Covering a molecule with small reduced density matrices: 6 electrons in 6 orbitals of ketene with its C2–O bond stretched to 2.40 Å

Ketene (C₂H₂O, SMILES C=C=O, with its heavy atoms numbered from the left), with its C2–O bond stretched from 1.16 to 2.40 Å. It lies in the yz plane. Bond lengths in Å: C1–C2 1.29. We keep 6 electrons in 6 atom-centred combinations of RHF/6-31G orbitals, and freeze the other 16. They are 1 = sp(C2), 2 = py(O), 3 = px(C1), 4 = px(C2), 5 = py(C2), 6 = pz(O).

H = Σ h_pq E_pq + ½ Σ (pq|rs)(E_pq E_rs − δ_qr E_ps), where E_pq = a_p†a_q + b_p†b_q, and a and b annihilate up and down electrons. Our bounds are for this finite model, defined by these rounded integrals, with h_pq = h_qp, (pq|rs) = (qp|rs) = (rs|pq) and all others zero. All energies are in millihartree.
h11 = −2435, h22 = −2193, h33 = −1577, h44 = −2151, h55 = −2107, h66 = −2242, h16 = −41, h25 = −5, h34 = −125
(11|11) = 669, (11|22) = 258, (11|33) = 281, (11|44) = 568, (11|55) = 561, (11|66) = 278, (22|22) = 796, (22|33) = 139, (22|44) = 212, (22|55) = 210, (22|66) = 723, (33|33) = 612, (33|44) = 335, (33|55) = 338, (33|66) = 144, (44|44) = 627, (44|55) = 553, (44|66) = 225, (55|55) = 607, (55|66) = 222, (66|66) = 810
(13|13) = 3, (14|14) = 87, (15|15) = 87, (16|16) = 4, (26|26) = 40, (34|34) = 5, (35|35) = 2, (45|45) = 31
(11|25) = −1, (11|34) = −18, (22|16) = −20, (22|25) = −6, (22|34) = −3, (33|25) = −2, (33|34) = −12, (44|16) = −2, (44|25) = −3, (44|34) = −11, (55|16) = −2, (55|25) = −3, (55|34) = −11, (66|16) = −23, (66|25) = −5, (66|34) = −4
(12|15) = 1, (12|26) = −2, (13|14) = −9, (14|36) = 1, (14|46) = 1, (15|26) = 3, (15|56) = 1, (16|25) = 1, (35|45) = −1

We want to raise a lower bound on the energy E of the lowest singlet by treating small clusters of orbitals exactly. Which clusters should they be, and how much does it matter that they agree where they overlap? The variational 2-RDM (two-electron reduced density matrix) lower bound, or bootstrap, is a semidefinite program. Its unknowns are the one- and two-body moments (expectation values), and it minimizes ⟨H⟩ under conditions that the true state meets. The moments that it finds, the minimizer, need not be those of any state. They can be taken real, and averaged over spin rotations and the changes of orbitals' signs that leave H unchanged. We start with the sum rules ⟨N⟩ = 6, ⟨E_pq N⟩ = 6⟨E_pq⟩ and ⟨S²⟩ = 0, and with ⟨O†O⟩ ≥ 0 for every O that removes two electrons (the P condition), adds two (Q) or moves one (G). At each step we try several further conditions, and keep the cheapest that gains at least half as much as the best.

For orbital 1, say, α1 = a1†a1, β1 = b1†b1, α1′ = 1 − α1, n1 = E11, m1 = 2 − n1, q1 = n1 − 1, S1 is its spin, and s1 projects on single occupation. A configuration lists the number of electrons in each orbital. The upper bound comes from a trial state, here the lowest singlet eigenvector, at −8145.435. Its main configurations, with their weights rounded down, are 221100 43.2%, 222000 12.6%, 201102 10.7%, 220200 7.5%, 121101 6.3%, 111111 6.1%. Numbers are computed in floating point unless they are called proved. Proved bounds are rounded outwards. Unproved energies and gains can be off by 1 in their last digit, as we round them so that they add up. Working uses the printed numbers, an expectation value given without working uses the unrounded moments, and a 0 may be a small number rounded.

Step 1. P, Q and G give −8172.809, which leaves a gap of 27.374. We show a few of the moments, rounded, in units of 10⁻³. We mostly pick ones that differ a lot from the trial state's, or that a test below depends on.
moment | meaning | trial state | minimizer
s2 | py(O) singly occupied | 96 | 451
s6 | pz(O) singly occupied | 177 | 524
S1·S6 | spin correlation of sp(C2) and pz(O) | −118 | −294
S2·S5 | spin correlation of py(O) and py(C2) | −58 | −211
S5·S6 | spin correlation of py(C2) and pz(O) | −33 | −126
E52 | an electron from py(O) to py(C2) | 213 | 275
E61 | an electron from sp(C2) to pz(O) | 402 | 460
Against the trial state, the minimizer changes the terms of H that move no electrons by −52.98. Among the others, it saves most on moving an electron from sp(C2) to pz(O) (−7.34), then an electron from py(O) to py(C2) (−2.92), then a pair from sp(C2) to px(C2) (−2.24).

Erdahl's T1 condition is ⟨O†O + OO†⟩ ≥ 0 for any sum O of products of three annihilators. The three-body terms cancel. T2 is like T1, but for products of a creator followed by two annihilators. The negative eigenvalues of the whole T1 matrix, over spin orbitals, add up to −1265 in those units, with most weight on products of the orbitals 125 (9%), 146 (9%), 235 (7%) and 156 (6%). Those of T2 add up to −5014, led by 6†15 (4%), 2†15 (4%), 2†34 (3%) and 5†25 (3%).

To find the numbered tests, we scan thousands of simple inequalities at the minimizer, and pick a few that it breaks, favouring short ones with a large estimated gain.

(1) X = q2 + q6, the electrons in py(O) and pz(O) less 2, takes integer values, so X² ≥ X.
⟨X⟩ = ⟨q2 + q6⟩ = 387 + (−230) = 157
⟨X²⟩ = ⟨2 − s2 − s6 + 2 q2q6⟩ = 2000 − 451 − 524 + 2(−454) = 117
⟨½X(X − 1)⟩ = ½(117) − ½(157) = −20, which is impossible. The trial state gives 6.7.

(2) W = 3 S2·S5 + 2 S5·S6 vanishes unless py(C2) has an unpaired electron. If only orbital 2 has one too, W ≥ −9/4, and if only 6 has, W ≥ −3/2. If both have, W is 5/4 in the quartet and −5/4 ± ½√7 in the doublets. So, rounding down, W ≥ −(21/8) s5.
⟨(21/8) s5 + 3 S2·S5 + 2 S5·S6⟩ = (21/8)(273) + 3(−211) + 2(−126) ≈ −168, which is impossible. The trial state gives 11.3.

We can ask that a few orbitals have a positive reduced density matrix, with only the electron numbers and spins that the other orbitals can complete. Its higher moments are new unknowns, shared with any other condition on those orbitals.
A condition's cost is its number of Lagrange multipliers: one for an equation or inequality, and r(r + 1)/2 for each spin block with r rows, which makes 2034 for P, Q and G. Its least eigenvalue is that of its matrix at the current minimizer, in the moments' units, with a row for each distinct product of operators. Its gain is the rise in the bound when we add it and solve again. A density matrix has a row for each allowed state. Higher moments are chosen to make the least eigenvalue as large as possible, even where kept conditions share them.
We rank the small sets of orbitals by an estimate of their gain, and try the leading ones and a few others.
condition | cost | least eigenvalue | gain
density matrix of {2,6} | 15 | −2.6 | 1.522
density matrix of {1,3,4} | 105 | −3.7 | 11.793
density matrix of {1,3,5} | 105 | −0.11 | 0.025
density matrix of {1,5,6} | 105 | −2.2 | 5.977
density matrix of {2,5,6} | 105 | −2.7 | 7.044
density matrix of {3,4,5} | 105 | −3.9 | 9.525
We keep the density matrix of {1,3,4}, and the gap falls to 15.581.

T2′ extends T2 by letting each of its two squares add its own single annihilators, on any of the same orbitals, to O. Braces limit O to some orbitals. Doublet or quartet limits O to that spin. Occupation probabilities are only the diagonal of a density matrix: each pattern of up and down electrons on the orbitals gets a nonnegative probability. Three-positivity is ⟨O†O⟩ ≥ 0 for every O with terms of degree one and three, with the three-body moments as new unknowns.
How much of that density matrix was needed? Each of these follows from it, and is tried in its place.
condition | cost | least eigenvalue | gain | part of its gain
occupation probabilities of {1,3,4} | 36 | −0.27 | 0.359 | 3%
T1 on {1,3,4} | 37 | −27 | 4.020 | 34%
quartet T2 on {1,3,4} | 45 | −5.5 | 0.211 | 2%
density matrices of {1,3}, {1,4} and {3,4} | 45 | −1.9 | 0.532 | 5%
T2′ on {1,3,4} | 606 | −43 | 8.109 | 69%
T1 on {1,3,4} plus T2′ on {1,3,4} | 643 | – | 8.443 | 72%
three-positivity on {1,3,4} | 1094 | −37 | 11.562 | 98%

Step 2.
moment | meaning | trial state | minimizer
s2 | py(O) singly occupied | 96 | 381
q4n5 | excess electrons in px(C2) times electrons in py(C2) | −4 | −48
S2·S5 | spin correlation of py(O) and py(C2) | −58 | −220
S5·S6 | spin correlation of py(C2) and pz(O) | −33 | −101
E61 | an electron from sp(C2) to pz(O) | 402 | 510

(3) The spin of py(C2) can't pair fully with py(O) and pz(O) at once. They have spin j ≤ 1, and its product with a spin ½ is at least −(j + 1)/2. So S5·(S2 + S6) ≥ −s5.
⟨s5 + S2·S5 + S5·S6⟩ = 284 + (−220) + (−101) = −37, which is impossible. The trial state gives 4.9.

(4) X = α3 + α4 + β5 − 1 takes integer values, so X(X − 1) ≥ 0.
⟨½X(X − 1)⟩ = ⟨1 − α3 − α4 − β5 + α3α4 + α3β5 + α4β5⟩ = 1000 − 518 − 474 − 169 + 9 + 82 + 60 = −10, which is impossible. The trial state gives 1.8.

An independent density matrix keeps its higher moments to itself, which matters only if it has two or more orbitals in common with another.
condition | cost | least eigenvalue | gain if independent | gain
density matrix of {1,2,6} | 105 | −3.9 | – | 9.094
density matrix of {1,5,6} | 105 | −2.3 | – | 5.315
density matrix of {2,3,6} | 105 | −0.48 | – | 0.859
density matrix of {2,5,6} | 105 | −2.5 | – | 4.779
density matrix of {3,4,5} | 105 | −2.4 | 2.852 | 2.987
We keep the density matrix of {1,2,6}, and the gap falls to 6.487.

Step 3. The unit is now 10⁻⁴.
moment | meaning | trial state | minimizer
s2 | py(O) singly occupied | 958 | 2183
S2·S5 | spin correlation of py(O) and py(C2) | −583 | −1225
S5·S6 | spin correlation of py(C2) and pz(O) | −325 | −702
E52 | an electron from py(O) to py(C2) | 2131 | 2890
E61 | an electron from sp(C2) to pz(O) | 4017 | 4336

The negative eigenvalues of T1 add up to −3845, led by 345 (12%), 135 (10%), 156 (8%) and 235 (8%). Those of T2 add up to −17634, led by 5†25 (5%), 5†56 (4%), 6†15 (4%) and 6†35 (3%).

(5) W = 8 S2·S5 + 3 S5·S6 vanishes unless py(C2) has an unpaired electron. If only orbital 2 has one too, W ≥ −6, and if only 6 has, W ≥ −9/4. If both have, W is 11/4 in the quartet and −25/4 or ¾ in the doublets. So W ≥ −(25/4) s5.
⟨(25/4) s5 + 8 S2·S5 + 3 S5·S6⟩ = (25/4)(1603) + 8(−1225) + 3(−702) ≈ −1887, which is impossible. The trial state gives 342.

condition | cost | least eigenvalue | gain if independent | gain
density matrix of {1,2,5} | 105 | −9.7 | 0.862 | 1.048
density matrix of {1,3,5} | 105 | 1.5 | 0.000 | 0.000
density matrix of {1,5,6} | 105 | −4.4 | 0.699 | 0.787
density matrix of {2,5,6} | 105 | −13 | 2.011 | 2.136
density matrix of {3,4,5} | 105 | −20 | 2.075 | 2.107
We keep the density matrix of {2,5,6}, and the gap falls to 4.351.

Step 4.
moment | meaning | trial state | minimizer
s2 | py(O) singly occupied | 958 | 1632
m1n5 | holes in sp(C2) times electrons in py(C2) | 1618 | 2208
S1·S6 | spin correlation of sp(C2) and pz(O) | −1179 | −1640
S2·S4 | spin correlation of py(O) and px(C2) | −105 | −383
E61 | an electron from sp(C2) to pz(O) | 4017 | 4374
Against the trial state, the minimizer changes the terms of H that move no electrons by −5.55. Among the others, it saves most on moving an electron from sp(C2) to pz(O) (−5.64), then an electron from py(O) to py(C2) (−2.01).

(6) This tests a diagonal element of T1 on sp(C2), py(C2) and pz(O), with u = a1a5a6, writing (u,v) for ⟨u†v + vu†⟩.
(u,u) = ⟨α1α5α6 + α1′α5′α6′⟩ = ⟨α1′ − α1′α5 − α1′α6 + α5α6⟩ = 1417 − 441 − 1295 + 288 = −31, which is impossible. The trial state gives 22.7.

condition | cost | least eigenvalue | gain if independent | gain
density matrix of {1,2,5} | 105 | −6.5 | 0.393 | 0.750
density matrix of {1,4,5} | 105 | 0.47 | 0.000 | 0.000
density matrix of {1,5,6} | 105 | −4.3 | 0.560 | 0.641
density matrix of {3,4,5} | 105 | −5.9 | 0.448 | 0.477
We keep the density matrix of {1,2,5}, and the gap falls to 3.601.

Step 5.
moment | meaning | trial state | minimizer
S2·S4 | spin correlation of py(O) and px(C2) | −105 | −311
S4·S5 | spin correlation of px(C2) and py(C2) | 86 | 243
S5·S6 | spin correlation of py(C2) and pz(O) | −325 | −527
E52 | an electron from py(O) to py(C2) | 2131 | 2399
E61 | an electron from sp(C2) to pz(O) | 4017 | 4266

The negative eigenvalues of T1 add up to −1454, led by 156 (10%), 234 (7%), 226 (6%) and 126 (5%). Those of T2 add up to −7130, led by 6†15 (4%), 5†26 (4%), 2†15 (3%) and 6†56 (3%).

condition | cost | least eigenvalue | gain if independent | gain
density matrix of {1,5,6} | 105 | −1.8 | 0.096 | 0.153
density matrix of {2,3,4} | 105 | −2.8 | 0.081 | 0.101
density matrix of {3,4,5} | 105 | −5.8 | 0.459 | 0.510
density matrix of {3,4,6} | 105 | −6.5 | 0.066 | 0.074
We keep the density matrix of {3,4,5}, and the gap falls to 3.091.

These five additions cost 525. Leaving out each addition in turn would lose 4.649, 5.396, 0.699, 0.783 and 0.510. For comparison, P, Q and G would leave 2.838 with the density matrices of all triples at a cost of 2100, or 9.972 with all of T1 at a cost of 2695, or 2.730 with all of T2′ at a cost of 30201.

For the conditions that we kept, the Lagrange multipliers write H as a constant plus terms with nonnegative expectation values (a sum-of-squares certificate, too long to print). Rounding them and the trial state, checking in exact arithmetic and rounding the result outwards proves −8148.527 ≤ E ≤ −8145.434.
Evaluating the certificate in the trial state shows where the remaining gap is, rounded so as to add up: 0.044 in P, 0.276 in Q, 1.476 in G, 0.390 in the density matrix of {1,3,4}, 0.658 in the density matrix of {1,2,6}, 0.075 in the density matrix of {2,5,6}, 0.086 in the density matrix of {1,2,5} and 0.086 in the density matrix of {3,4,5}.